A Delsarte–Yudin test of the tensor product of simplices with 5 and 6 vertices as a ground state of 1/(r² + 1) on S¹⁹

N = 30 classical particles lie on the unit sphere in ℝ²⁰, and r is the chord between two. The energy E sums 1/(r² + 1) over all 435 pairs, and E₀ is its minimum. The candidate is the tensor products of unit vectors to the vertices of regular simplices of 5 and 6 points.

Bounds are rounded outwards (lower ones down, upper ones up). Unlike other decimals, differences from a bound (also as percentages) use its printed value.

Inner products multiply. Changing a factor contributes −1/4 and −1/5 respectively, in 4 and 5 ways.

With t = x·y = 1 − r²/2, a pair has f(t) = 1/(3 − 2t). The zonal polynomials of S¹⁹ are P₁ = t, P₂ = (20t² − 1)/19, P₃ = (22t³ − 3t)/19, P₄ = (176t⁴ − 44t² + 1)/133, P₅ = (208t⁵ − 80t³ + 5t)/133, … Decimals are calculated from unrounded values, and then rounded.
t | partners n | f | P₂ | P₃ | P₄ | P₅
−1/4 | 4 | 2/7 | 1/76 | 13/608 | −17/2128 | −13/8512
−1/5 | 5 | 5/17 | −1/95 | 53/2375 | −299/83125 | −1333/415625
1/20 | 20 | 10/29 | −1/20 | −31/4000 | 67/10000 | 361/200000
So E/N = ½ Σ n f = 32819/6902. The candidate's structure factors S_k = 1 + Σ n P_k are S₁ = 0, S₂ = 0, S₃ = 99/95, S₄ = 7209/6650, S₅ = 16857/16625, so it's a 2-design. Any configuration's S_k are sums of squares, and for h = Σ c_k P_k,
2E/N = 30c₀ − h(1) + Σ n (f − h) + Σ_(k≥1) c_k S_k.
A bound needs h ≤ f and c₁, c₂, … ≥ 0.

Interpolating f at its own −1/4, −1/4, −1/5, −1/5, 1/20, 1/20 gives Newton coefficients 2/7, 8/49, 80/833, 800/14161, 16000/410669, 0.0268695, and h = 0.341163 + 0.236417 P₁ + 0.155441 P₂ + 0.0939734 P₃ + 0.0467011 P₄ + 0.017181 P₅. It proves E₀/N ≥ 4.6720, and misses the candidate by (c₃S₃ + c₄S₄ + c₅S₅)/2 ≈ 0.0830.

In an ideal 2-design, the 29 partners would have Σt = −1, Σt² = 1/2. Radau quadrature puts them at −1 and the root of 56t + 1, with weights 0.49, 28.51. The divided differences of f at −1, −1/56, −1/56 are
order 0: 1/5, 28/85, 28/85
order 1: 56/425, 1568/7225
order 2: 3136/36125
Newton's products expand as
t + 1 = 1 + P₁
(t + 1)(t + 1/56) = 19/280 + (57/56) P₁ + (19/20) P₂
So h = 60989/180625 + (7952/36125) P₁ + (14896/180625) P₂. The slack f − h = (3136/36125)(t + 1)(t + 1/56)²/(3/2 − t) is nonnegative on [−1, 1). Hence E₀/N ≥ (30c₀ − h(1))/2 = (30 × 60989/180625 − 23129/36125)/2, and
4.7447 ≤ E₀/N ≤ 4.7550.

These bounds differ by 0.0103, which is 5.3% of the 0.193 saved over random positions. Of the slack, 39.0% comes from t = −1/4, 32.9% from t = −1/5 and 28.1% from t = 1/20. The candidate is not a ground state: numerical descent reaches a verified E/N ≤ 4.7502, which is below the candidate's E/N by 0.00480, or 47% of the gap. So 4.7447 ≤ E₀/N ≤ 4.7502.

Lower degrees give 4.724 (degree 1, contacts at −0.034).